Electron capture from hydrogen (n = 2) into Mg¹¹⁺ (n = 15)

An electron in ℝ³ has H = −½Δ − 12/r_A − 1/r_B in atomic units, with A and B fixed R apart. In ξ = (r_A+r_B)/R and η = (r_B−r_A)/R, the level 15rσ of MgH¹²⁺ has axial angular momentum m = 0, one node in ξ and 13 nodes in η, and 16tσ has one more in η (the names are those of the united atom). How close do their energies E come for 40 ≤ R ≤ 60?

Bounds are rounded outwards (lower ones down, upper ones up). Percentages and the tables' bounds on the gap come from the printed numbers.

A's n = 15 parabolic state with n₁ = 1, n₂ = 13 has E ≈ −8/25 − 1/R − 45/(2R²) − 500/R³, and B's n = 2 state with n₂ = 0 has E ≈ −1/8 − 12/R + 36/R² − 72/R³. To order 1/R these uncertified curves meet at 11/(39/200) = 56.4, and with all their terms at 49.4. Their combinations have 13 + 0 = 13 or 14 nodes in η.

With E = −2p²/R², 2r_Ar_B(H−E) is the sum of X = −∂(ξ²−1)∂ + p²(ξ²−1) − 13Rξ on ξ > 1 and Y = −∂(1−η²)∂ + p²(1−η²) − 11Rη on |η| < 1. Both levels use X's second eigenvalue α, with Y's 14th or 15th β. Those never coincide, so 15rσ and 16tσ can't cross. As α + β grows with p and vanishes at a level, the level is above a trial energy exactly when α + β > 0 there. On Laguerre and Legendre series, X and Y are diagonal plus a sum of squares. Dropping the squares beyond a cut gives exact floors under α and β, and zeroing the coefficients beyond it gives ceilings.
At R = 48.82 and p = 20.65, 15rσ has α ≤ −560.1 and β ≤ 559.9, so α + β ≤ −0.2, and 16tσ has α ≥ −560.12 and β ≥ 560.23, so α + β ≥ 0.11. In Y, 426.4(1−η²) − 537.0η crests at η = −0.63 with the value 595.5, 35.7 above 15rσ's β ≈ 559.8, so the electron has to tunnel from B to A.

At 48.82, cuts at N Laguerre and L Legendre terms give:
N | L | 15rσ | 16tσ | apart by at least | time
4 | 29 | [−0.539, −0.357] | [−0.518, −0.334] | overlap | 30 ms
4 | 32 | [−0.411, −0.357] | [−0.381, −0.350] | overlap | 30 ms
5 | 35 | [−0.3612, −0.3579] | [−0.3584, −0.3569] | overlap | 30 ms
5 | 38 | [−0.35862, −0.35819] | [−0.35802, −0.35761] | 0.00017 | 40 ms
6 | 41 | [−0.358233, −0.358225] | [−0.357650, −0.357640] | 0.000575 | 40 ms
7 | 41 | [−0.358227, −0.358225] | [−0.357643, −0.357641] | 0.000582 | 30 ms

From 40 to 60 the two trade places. The last column has each one's probability (uncertified) of being on B's side of the crest in Y's potential.
R | 15rσ | 16tσ | gap ≤ | on B
40 | [−0.407, −0.406] | [−0.378, −0.377] | 0.030 | 0.95, 0.08
48.5 | [−0.3595, −0.3594] | [−0.3584, −0.3583] | 0.0012 | 0.91, 0.09
48.7 | [−0.35865, −0.35864] | [−0.35796, −0.35795] | 0.00070 | 0.73, 0.27
48.82 | [−0.3582258, −0.3582257] | [−0.3576417, −0.3576416] | 0.000585 | 0.46, 0.54
48.95 | [−0.35790, −0.35789] | [−0.35719, −0.35718] | 0.00072 | 0.19, 0.81
49.2 | [−0.3575, −0.3574] | [−0.3562, −0.3561] | 0.0014 | 0.04, 0.96
60 | [−0.347, −0.346] | [−0.317, −0.316] | 0.031 | <0.01, >0.99

A table says nothing between its rows, but the product RE falls as R grows, by the virial theorem. So on a stretch [x, y] the gap is at least (y × 16tσ's floor at y − x × 15rσ's ceiling at x)/y. For instance,
on [55.3, 60], (55.3×0.35 − 60×0.317)/60 ≥ 0.00558;
on [52.6, 55.3], (52.6×0.353 − 55.3×0.332)/55.3 ≥ 0.00376;
on [51.1, 52.6], (51.1×0.354 − 52.6×0.342)/52.6 ≥ 0.00190;
on [48.846, 48.882], (48.846×0.35815 − 48.882×0.35744)/48.882 ≥ 0.000446;
on [48.813, 48.846], (48.813×0.35824 − 48.846×0.35756)/48.846 ≥ 0.000437;
on [48.779, 48.813], (48.779×0.35835 − 48.813×0.35767)/48.813 ≥ 0.000430;
on [40.3, 44.1], (40.3×0.404 − 44.1×0.367)/44.1 ≥ 0.00218;
on [40, 40.3], (40×0.406 − 40.3×0.377)/40.3 ≥ 0.0259.
25 stretches prove a gap of at least 0.000400, 40 stretches (1.8 s) prove 0.000540, and 76 stretches (3.3 s) prove 0.000575. So the least gap is in [0.000575, 0.000585], which fixes it to 1.7%; its top end is 0.47% of hydrogen's n = 2 binding energy.

The slopes of the two series differ by 11/R² − 117/R³ − 1284/R⁴ = 0.00339 at R = 48.8. With that, Landau–Zener theory (no bound) gives even odds of capture in one passage at the radial speed π(0.000585)²/(2 ln 2 × 0.00339) = 0.00023.